A sum of squares for three coupled anharmonic coordinates

A particle in three dimensions has H = −∇² + V with V = 4x²y² + y⁴/4 + 4y²z² + 9z⁴ + 4x² + y²/4 (ħ²/2m = 1). E₀ is its lowest energy. Enclose E₀ between a sum of squares and a Gaussian.

Bounds are rounded outwards (lower ones down, upper ones up). Gaps and percentages come from the rounded numbers as printed.

For any real vector field W, H = ΣAᵢ†Aᵢ + U with Aᵢ = ∂ᵢ + Wᵢ and U = V + div W − |W|². So E₀ ≥ min U.

W = (x, y, z) has div W = 3 and |W|² = x² + y² + z², so
  U = 4x²y² + y⁴/4 + 4y²z² + 9z⁴ + 3x² − 3y²/4 − z² + 3
    = (1/4)(y² + 4z² − 3/2)² + 5z⁴ + 4x²y² + 2y²z² + 3x² + 2z² + 39/16
and E₀ ≥ 39/16 > 2.43.

W = (2x, y, 9z/4) has div W = 21/4 and |W|² = 4x² + y² + 81z²/16, so
  U = 4x²y² + y⁴/4 + 4y²z² + 9z⁴ − 3y²/4 − 81z²/16 + 21/4
    = (1/4)(y² + 16z²/3 − 3/2)² + (17/9)(z² − 9/32)² + 4x²y² + 4y²z²/3 + 4647/1024
and E₀ ≥ 4647/1024 > 4.53.

Upper bound. Let ψ² be Gaussian with variances (α, β, δ) and mean 0, so that its kinetic energy is 1/(4α) + 1/(4β) + 1/(4δ). Here ⟨V⟩ = 4αβ + 3β²/4 + 4βδ + 27δ² + 4α + β/4. With α = 1/4, β = 1/3 and δ = 1/6, E₀ ≤ (1 + 3/4 + 3/2) + (1/3 + 1/12 + 2/9 + 3/4 + 1 + 1/12) = 103/18 < 5.73.

So 4.53 ≤ E₀ ≤ 5.73, a gap of 21% of the zero-point energy. Numerically (uncertified) E₀ ≈ 5.631. On the same scale the lower bounds 2.43 and 4.53 miss it by 57% and 20%, and the upper by 1.8%.